The critical coupling of a confined well on the half-line

A particle on the half-line is kept in 0 < x < 1, with ψ(0) = 0 and ∂ψ/∂n = −2ψ at x = 1. It has H = p² − λv, with ħ = 1 and v = 1/x. Enclose the coupling λ₁ above which it has a negative level.

Bounds are rounded outwards (lower ones down, upper ones up), and β is rounded up. Gaps and percentages come from the rounded numbers as printed.

Writing ψ = xf(x) makes f a radial function in 3 dimensions, with ∇²f = f″ + 2f′/x and weight x². The wall sets f′(1) = −3f(1). Let G invert f ↦ −∇²f; here Gxⁿ = ((n + 5)/3 − xⁿ⁺²)/((n + 2)(n + 3)). Then 1/λ₁ is the top eigenvalue of the positive Birman–Schwinger operator K = Gv. The trace of K is (Gv)(0) = 2/3, so λ₁ ≥ 3/2 = 1.5.

For f > 0 and g = Kf, −∇²g = vf, so Barta's inequality and the Rayleigh quotient of g give inf f/g ≤ λ₁ ≤ ∫vfg/∫vg². Integrals use ∫xⁿ = 1/(n + 3) with the weight.

With f = 1, vf = 1/x and g = (1/6)h, where h = 4 − 3x.
  (4 − 3x)(f/g − 3/2) = 9x/2 ≥ 0
  ∫vfh = 2 − 1 = 1
  ∫vh² = 8 − 8 + 9/4 = 9/4
So λ₁ ≥ 3/2 = 1.5 and λ₁ ≤ 6·1/(9/4) = 8/3 < 2.66667.

With f = 4 − 3x, vf = 4/x − 3 and g = (1/6)h, where h = 11 − 12x + 3x².
  (11 − 12x + 3x²)(f/g − 13/6) = 1/6 + 8x − 13x²/2 = x(8 − 13x/2) + 1/6 ≥ 0
  ∫vfh = 22 − 27 + 12 − 9/5 = 26/5
  ∫vh² = 121/2 − 88 + 105/2 − 72/5 + 3/2 = 121/10
So λ₁ ≥ 13/6 > 2.16666 and λ₁ ≤ 6·(26/5)/(121/10) = 312/121 < 2.57852.

With f = 11 − 12x + 3x², vf = 11/x − 12 + 3x and g = (1/4)h, where h = 18 − 22x + 8x² − x³.
  (18 − 22x + 8x² − x³)(f/g − 22/9) = 52x/9 − 68x²/9 + 22x³/9 = x(1 − x)(46/9 − 22x/9) + 2x/3 ≥ 0
  ∫vfh = 99 − 458/3 + 203/2 − 173/5 + 6 − 3/7 = 3949/210
  ∫vh² = 162 − 264 + 193 − 388/5 + 18 − 16/7 + 1/8 = 8187/280
So λ₁ ≥ 22/9 > 2.44444 and λ₁ ≤ 4·(3949/210)/(8187/280) = 63184/24561 < 2.57254.

By the trace, K's other eigenvalues are at most 2/3 − 24561/63184 ≤ 0.28 = β. This f has ∫vf² = 121/2 − 88 + 105/2 − 72/5 + 3/2 = 121/10, and Temple's inequality for K gives λ₁ ≥ (∫vfg − β∫vf²)/(∫vg² − β∫vfg) = (3949/840 − 0.28·(121/10))/(8187/4480 − 0.28·(3949/840)) > 2.56923.

So 2.56923 ≤ λ₁ ≤ 2.57254, a gap of 0.13% of λ₁ itself. Numerically (uncertified) λ₁ ≈ 2.572044. On the same scale the lower bounds 1.50000, 1.50000, 2.16666, 2.44444 and 2.56923 miss it by 42%, 42%, 16%, 5.0% and 0.11%, and the upper bounds 2.66667, 2.57852 and 2.57254 by 3.7%, 0.25% and 0.019%.